The cost of spin 37/2 in Th⁵³⁺

In atomic units and in the continuum, 37 electrons around a fixed charge 90 have H = Σ (pᵢ²/2 − 90/rᵢ) + Σ 1/rᵢⱼ, with 666 pairs. E is the lowest energy, and E′ the lowest with 37 spins up and 0 down (total spin 37/2). Bound Δ = E′ − E.

Final and intermediate bounds are rounded outwards (lower ones down, upper ones up), with their coefficients rounded in the safe direction. Percentages come from the printed numbers.

1. Bare shells. Each spin has n² places at −4050/n². Freely filled, the shells hold 2, 8, 18, 9. At spin 37/2 they hold 1, 4, 9, 16, 7 up. Without repulsion,
E ≥ −4050·(2 + 8/4 + 18/9 + 9/16) = −212625/8 ≥ −26579,
E′ ≥ −4050·(1 + 4/4 + 9/9 + 16/16 + 7/25) = −17334.

2. Screened shells. Let v = δ/(e^(δr) − 1). Lowering the centrifugal 1/r² to v² + δv makes −90v solvable (Eckart), with levels −(90/n − nδ/2)²/2 for all ℓ < n. Once n²δ ≥ 180 a level counts as 0, which is higher. The two fillings give at least
S = −(90 − δ/2)² − 4(45 − δ)² − 9(30 − 3δ/2)² = −24300 + 1260δ − 49δ²/2, if δ ≥ 45/4, which unbinds n = 4 and leaves 9 of the 37 at zero energy;
S′ = −(1/2)(90 − δ/2)² − 2(45 − δ)² − (9/2)(30 − 3δ/2)² − 8(45/2 − 2δ)² = −16200 + 1350δ − 177δ²/4, if δ ≥ 7.2, which unbinds n = 5 and leaves 7 of the 37 at zero energy.
A cloud with potential Q(1/r − v) turns p²/2 − 90/r into Q/90 of the screened operator plus 1 − Q/90 of the bare one, and each is filled separately.

3. Onsager's inequality. The kernel (1 − e^(−μr))/r < 1/r is positive definite, and completing its square about a potential u(r)/r with u(0) = 0 gives Σ 1/rᵢⱼ ≥ Σ u(rᵢ)/rᵢ − ½∫(u′² + u″²/μ²)dr − 37μ/2. For u = Q(1 − rv) the integral term is Q²(δ + δ³/(5μ²))(15 − π²)/36, and (15 − π²)/36 < 1/7. Here and below, the rows show each energy's best Q from a scan of integers, and one other.
Q = 37, μ = 1.6δ: E ≥ (37/90)S − (53/90)·26579 − (1369/7 + 1369/(35·1.6²) + 37·1.6/2)δ ≥ −25643 + 277.5δ − 10.08δ², at least −23734 for δ = 14.
Q = 40, μ = 1.7δ: E ≥ (4/9)S − (5/9)·26579 − (1600/7 + 1600/(35·1.7²) + 37·1.7/2)δ ≥ −25567 + 284.1δ − 10.89δ², at least −23715 for δ = 13.
Q = 37, μ = 1.6δ: E′ ≥ (37/90)S′ − (53/90)·17334 − (1369/7 + 1369/(35·1.6²) + 37·1.6/2)δ ≥ −16868 + 314.5δ − 18.20δ², at least −15510 for δ = 8.6.
Q = 42, μ = 1.8δ: E′ ≥ (7/15)S′ − (8/15)·17334 − (1764/7 + 1764/(35·1.8²) + 37·1.8/2)δ ≥ −16805 + 329.1δ − 20.65δ², at least −15494 for δ = 8.

4. Trial states. For this bound, take the fillings 1s² 2p⁶ 2s² 3d¹⁰ 3s² 3p⁶ 4f⁹ and 1s¹ 2p³ 2s¹ 3d⁵ 3s¹ 3p³ 4f⁷ 4s¹ 4p³ 4d⁵ 5g⁷, which needn't be the atom's own. Average over determinants and drop exchange. By Newton's theorem each pair repels by at most ⟨1/r⟩ of its later member, so each subshell sees a point charge Z* and can be hydrogenic. Within a nodeless one there is a further factor 1 − C(4n, 2n)/16ⁿ, at most 5/8 for 1s, 0.73 for 2p, 0.78 for 3d, 0.81 for 4f and 0.83 for 5g. Some combination of hydrogenic 3d and 4d is orthogonal to the 3d already chosen, and serves as 4d with energy at most −Z*²/32; likewise for 2s, 3s, 3p, 4s and 4p.
1s²: Z* = 90 − 5/16 = 89.6875, energy −2·89.6875²/2 ≤ −8043
2p⁶: Z* = 90 − 2 − 2.5·0.73 = 86.175, energy −6·86.175²/8 ≤ −5569
2s²: Z* = 90 − 8 − 0.5 = 81.5, energy −2·81.5²/8 ≤ −1660
3d¹⁰: Z* = 90 − 10 − 4.5·0.78 = 76.49, energy −10·76.49²/18 ≤ −3250
3s²: Z* = 90 − 20 − 0.5 = 69.5, energy −2·69.5²/18 ≤ −536
3p⁶: Z* = 90 − 22 − 2.5 = 65.5, energy −6·65.5²/18 ≤ −1430
4f⁹: Z* = 90 − 28 − 4·0.81 = 58.76, energy −9·58.76²/32 ≤ −971
The sum gives E ≤ −21459.
1s¹ (1↑, 0↓): Z* = 90, energy −90²/2 = −4050
2p³ (3↑, 0↓): Z* = 90 − 1 − 0.73 = 88.27, energy −3·88.27²/8 ≤ −2921
2s¹ (1↑, 0↓): Z* = 90 − 4 = 86, energy −86²/8 ≤ −924
3d⁵ (5↑, 0↓): Z* = 90 − 5 − 2·0.78 = 83.44, energy −5·83.44²/18 ≤ −1933
3s¹ (1↑, 0↓): Z* = 90 − 10 = 80, energy −80²/18 ≤ −355
3p³ (3↑, 0↓): Z* = 90 − 11 − 1 = 78, energy −3·78²/18 = −1014
4f⁷ (7↑, 0↓): Z* = 90 − 14 − 3·0.81 = 73.57, energy −7·73.57²/32 ≤ −1183
4s¹ (1↑, 0↓): Z* = 90 − 21 = 69, energy −69²/32 ≤ −148
4p³ (3↑, 0↓): Z* = 90 − 22 − 1 = 67, energy −3·67²/32 ≤ −420
4d⁵ (5↑, 0↓): Z* = 90 − 25 − 2 = 63, energy −5·63²/32 ≤ −620
5g⁷ (7↑, 0↓): Z* = 90 − 30 − 3·0.83 = 57.51, energy −7·57.51²/50 ≤ −463
The sum gives E′ ≤ −14031.

Result: Δ ≥ 21459 − 15494 = 5965 and Δ ≤ 23715 − 14031 = 9684. So the ground state of Th⁵³⁺ has spin at most 35/2. The bare shells already prove this, with Δ ≥ 4125. The interval from 5965 to 9684 is 40.2% as wide as the bare value of Δ, which step 1 puts at 26579 − 17334 = 9245. A numerical mean field gives −22256 and −14602, so Δ ≈ 7654 (uncertified).

Second case. The cost of spin 37/2 in Fl⁷⁷⁺. 37 electrons around a fixed charge 114 have H = Σ (pᵢ²/2 − 114/rᵢ) + Σ 1/rᵢⱼ, with 666 pairs.

1. Bare shells. Each spin has n² places at −6498/n². Freely filled, the shells hold 2, 8, 18, 9. At spin 37/2 they hold 1, 4, 9, 16, 7 up. Without repulsion,
E ≥ −6498·(2 + 8/4 + 18/9 + 9/16) = −341145/8 ≥ −42650,
E′ ≥ −6498·(1 + 4/4 + 9/9 + 16/16 + 7/25) ≥ −27820.

2. Screened shells. The two fillings give at least
S = −(114 − δ/2)² − 4(57 − δ)² − 9(38 − 3δ/2)² = −38988 + 1596δ − 49δ²/2, if δ ≥ 57/4, which unbinds n = 4 and leaves 9 of the 37 at zero energy;
S′ = −(1/2)(114 − δ/2)² − 2(57 − δ)² − (9/2)(38 − 3δ/2)² − 8(57/2 − 2δ)² = −25992 + 1710δ − 177δ²/4, if δ ≥ 9.12, which unbinds n = 5 and leaves 7 of the 37 at zero energy.

3. Onsager's inequality. The kernel (1 − e^(−μr))/r < 1/r is positive definite, and completing its square about a potential u(r)/r with u(0) = 0 gives Σ 1/rᵢⱼ ≥ Σ u(rᵢ)/rᵢ − ½∫(u′² + u″²/μ²)dr − 37μ/2.
Q = 37, μ = 1.6δ: E ≥ (37/114)S − (77/114)·42650 − (1369/7 + 1369/(35·1.6²) + 37·1.6/2)δ ≥ −41470 + 277.5δ − 7.952δ², at least −39060 for δ = 17.
Q = 41, μ = 1.7δ: E ≥ (41/114)S − (73/114)·42650 − (1681/7 + 1681/(35·1.7²) + 37·1.7/2)δ ≥ −41340 + 285.7δ − 8.812δ², at least −39030 for δ = 16.
Q = 37, μ = 1.6δ: E′ ≥ (37/114)S′ − (77/114)·27820 − (1369/7 + 1369/(35·1.6²) + 37·1.6/2)δ ≥ −27230 + 314.5δ − 14.37δ², at least −25510 for δ = 11.
Q = 42, μ = 1.8δ: E′ ≥ (7/19)S′ − (12/19)·27820 − (1764/7 + 1764/(35·1.8²) + 37·1.8/2)δ ≥ −27150 + 329.1δ − 16.31δ², at least −25490 for δ = 10.

4. Trial states.
1s²: Z* = 114 − 5/16 = 113.6875, energy −2·113.6875²/2 ≤ −12924
2p⁶: Z* = 114 − 2 − 2.5·0.73 = 110.175, energy −6·110.175²/8 ≤ −9103
2s²: Z* = 114 − 8 − 0.5 = 105.5, energy −2·105.5²/8 ≤ −2782
3d¹⁰: Z* = 114 − 10 − 4.5·0.78 = 100.49, energy −10·100.49²/18 ≤ −5610
3s²: Z* = 114 − 20 − 0.5 = 93.5, energy −2·93.5²/18 ≤ −971
3p⁶: Z* = 114 − 22 − 2.5 = 89.5, energy −6·89.5²/18 ≤ −2670
4f⁹: Z* = 114 − 28 − 4·0.81 = 82.76, energy −9·82.76²/32 ≤ −1926
The sum is −35986, and rounding up, E ≤ −35980.
1s¹ (1↑, 0↓): Z* = 114, energy −114²/2 = −6498
2p³ (3↑, 0↓): Z* = 114 − 1 − 0.73 = 112.27, energy −3·112.27²/8 ≤ −4726
2s¹ (1↑, 0↓): Z* = 114 − 4 = 110, energy −110²/8 ≤ −1512
3d⁵ (5↑, 0↓): Z* = 114 − 5 − 2·0.78 = 107.44, energy −5·107.44²/18 ≤ −3206
3s¹ (1↑, 0↓): Z* = 114 − 10 = 104, energy −104²/18 ≤ −600
3p³ (3↑, 0↓): Z* = 114 − 11 − 1 = 102, energy −3·102²/18 = −1734
4f⁷ (7↑, 0↓): Z* = 114 − 14 − 3·0.81 = 97.57, energy −7·97.57²/32 ≤ −2082
4s¹ (1↑, 0↓): Z* = 114 − 21 = 93, energy −93²/32 ≤ −270
4p³ (3↑, 0↓): Z* = 114 − 22 − 1 = 91, energy −3·91²/32 ≤ −776
4d⁵ (5↑, 0↓): Z* = 114 − 25 − 2 = 87, energy −5·87²/32 ≤ −1182
5g⁷ (7↑, 0↓): Z* = 114 − 30 − 3·0.83 = 81.51, energy −7·81.51²/50 ≤ −930
The sum is −23516, and rounding up, E′ ≤ −23510.

Result: Δ ≥ 35980 − 25490 = 10490 and Δ ≤ 39030 − 23510 = 15520. So the ground state of Fl⁷⁷⁺ has spin at most 35/2. The bare shells already prove this, with Δ ≥ 8160. The interval from 10490 to 15520 is 33.9% as wide as the bare value of Δ, which step 1 puts at 42650 − 27820 = 14830. A numerical mean field gives −37073 and −24289, so Δ ≈ 12784 (uncertified).